Bounds on the spin states of two spin-1 ions joined by two ligands at 105°

The cluster has eight orbitals and 12 electrons, with model parameters in eV:
- ions A and B: orbitals d₁ and d₂ at ε = −9; U = 8, J = 1
- ligands L and M: orbitals x and y at ε = −8; U = 4, J = 0.8
Each atom has Σ εᵢnᵢ + U Σ nᵢ↑nᵢ↓, plus Kanamori's (U − 5J/2)nᵢnⱼ − 2J Sᵢ·Sⱼ + J(c†ᵢ↑c†ᵢ↓cⱼ↓cⱼ↑ + h.c.) for each pair of its orbitals. The hopping −t Σσ (c†ᵢσ cⱼσ + h.c.) has t = 0.95 for A(d₁)–L(x) and A(d₁)–M(x); t = −0.95 for B(d₁)–L(x) and B(d₁)–M(x); t = 0.73 for A(d₁)–L(y), B(d₁)–L(y), A(d₁)–M(y) and B(d₁)–M(y); t = 0.1 for A(d₁)–B(d₁).

E(S) is this finite model's lowest energy with total spin S, measured from −58 eV, the rounded minimum without hopping. Which spin is lowest, and how much of the Hilbert space does a proof need?

Bounds are rounded outwards (lower ones down, upper ones up, after a tiny safety margin that can shift even round values). Unless stated otherwise, differences and percentages come from the printed numbers.

Write n(s) for an atom with n electrons and spin s. The atomic multiplets used below are
- A and B: 1(1/2) at −9; 2(1) at −13; 2(0) at −11; 3(1/2) at −8
- L and M: 2(1) at −14.4; 2(0) at −12.8 and −11.2; 3(1/2) at −16; 4(0) at −16

Sort the states of spin S into classes by the multiplet on each atom, merging classes that differ by a symmetry of the bond pattern. If a state's parts have lengths xₖ, then ⟨H⟩ ≥ Σ fₖxₖ² − 2Σ τₖₗxₖxₗ, where fₖ is class k's atomic energy and τₖₗ, for l < k, is the norm of the hopping between two classes. So this comparison matrix's lowest eigenvalue bounds E(S) from below. H also conserves the parity of the electron count in each of {A(d₁), L(x), L(y), M(x), M(y), B(d₁)}, A(d₂) and B(d₂), so each parity sector can have its own matrix, and E(S) is at least the least of their bounds. Numerically a lowest state lies in (even, odd, odd) for S = 0, 1 and 2. There the matrix has nine classes for S = 0, nine classes for S = 1 and four classes for S = 2. Hopping within a class lowers f by the amount shown.

class | A L M B | f | τ to earlier rows, S = 0 | τ to earlier rows, S = 1 | τ to earlier rows, S = 2 | x² at the bound, S = 0 | true weight
1 | 2(1) 4(0) 4(0) 2(1) | 0 | – | – | – | 0.784 | 0.832
2 | 2(1) 4(0) 4(0) 2(0) | 2 | no such state | – | no such state | – | –
3 | 2(0) 4(0) 4(0) 2(0) | 4 | – | no such state | no such state | 0.001 | 0.00001
4 | 3(1/2) 4(0) 3(1/2) 2(1) | 5 | 2.40 to 1, 0.0500 within | 2.40 to 1, 1.69 to 2, 0.100 within | 2.40 to 1, 0.100 within | 0.187 | 0.159
5 | 3(1/2) 4(0) 3(1/2) 2(0) | 7 | 2.40 to 3, 0.0866 to 4, 0.0500 within | 1.69 to 2, 0.0866 to 4, 0.0500 within | no such state | 0.004 | 0.0003
6 | 3(1/2) 4(0) 4(0) 1(1/2) | 9 | 0.173 to 1, 0.100 to 3, 2.08 to 4, 1.20 to 5 | 0.141 to 1, 0.141 to 2, 2.08 to 4, 1.20 to 5 | no such state | 0.012 | 0.002
7 | 3(1/2) 3(1/2) 3(1/2) 3(1/2) | 10 | 1.76 to 4, 1.76 to 5 | 1.81 to 4, 1.50 to 5 | 1.90 to 4 | 0.006 | 0.004
8 | 3(1/2) 4(0) 2(1) 3(1/2) | 11.6 | 0.847 to 4, 1.47 to 5 | 1.47 to 4, 1.20 to 5 | 1.69 to 4 | 0.002 | 0.0006
9 | 3(1/2) 4(0) 2(0) 3(1/2) | 13.2 | 1.47 to 4, 0.847 to 5 | 1.47 to 4, 0.847 to 5 | no such state | 0.002 | 0.002
10 | 3(1/2) 4(0) 2(0) 3(1/2) | 14.8 | 1.47 to 4, 0.847 to 5 | 1.47 to 4, 0.847 to 5 | no such state | 0.002 | 0.0002

With their entries unrounded, the matrices' lowest eigenvalues are at least −1.1925, −1.4840 and −1.0616. Next, keep all states below a cut in f. Alone they give an upper bound. Keeping their coupling to the rest, whose own block is replaced by floors from its comparison matrix, gives a lower bound. For S = 0 the cuts keep 1, 1, 21, 82 and 154 of 336 states. The last row is a verified diagonalization, and the others took 0.8 s in all.

method | E(0) | E(1) | E(2)
classes by charge alone | ≥ −2.2314 | ≥ −1.7931 | ≥ −1.1116
classes by multiplet | ≥ −1.3109 | ≥ −1.8397 | ≥ −1.1116
classes by multiplet and parity | ≥ −1.1925 | ≥ −1.4840 | ≥ −1.0616
cut at 1 eV | [−1.193, 0.001] | [−1.484, 0.001] | [−1.062, 0.001]
cut at 3 eV | [−1.193, 0.001] | [−1.484, 0.001] | [−1.062, 0.001]
cut at 6 eV | [−1.066, −0.964] | [−1.0607, −0.9630] | [−1.0272, −0.9595]
cut at 10 eV | [−1.0544, −0.9800] | [−1.0455, −0.9732] | [−1.0272, −0.9595]
cut at 16 eV | [−1.0544, −1.0543] | [−1.0455, −1.0454] | [−1.0272, −1.0271]
all states | [−1.05438, −1.05437] | [−1.04550, −1.04549] | [−1.02719, −1.02718]

For S = 0 the multiplet bound in the sector shown misses the last row's upper end by 0.13813 eV, or 13% of |E(0)|, which measures the gain from hopping. Making the true state's couplings between classes all negative accounts for 0.1% of the unrounded slack; that part is interference around loops of classes. Finer classes needn't help: for S = 1, splitting the charge classes by multiplet lowers the bound. The ground state is a singlet, and the triplet is 8.87 to 8.89 meV higher. Given its upper bound, the rows down to the cut at 10 eV already exclude the other spins shown. Comparing the bounds by multiplet and parity with each other would wrongly favour S = 1. Successive intervals from S = 0 are in the ratio 1 : 2.06, where a Heisenberg coupling gives 1 : 2 and pure double exchange gives equal ones.

With every hopping scaled, the bound by multiplet and parity and a numerical eigenvector give these brackets.

factor | E(0) | E(1) | E(2) | width/|E(0)|
0.25 | [−0.0728, −0.0716] | [−0.0743, −0.0714] | [−0.07165, −0.07111] | 1.7%
0.5 | [−0.294, −0.281] | [−0.318, −0.280] | [−0.2824, −0.2777] | 4.6%
1.5 | [−2.676, −2.175] | [−3.459, −2.150] | [−2.189, −2.093] | 23%
2 | [−4.612, −3.527] | [−5.879, −3.478] | [−3.531, −3.355] | 31%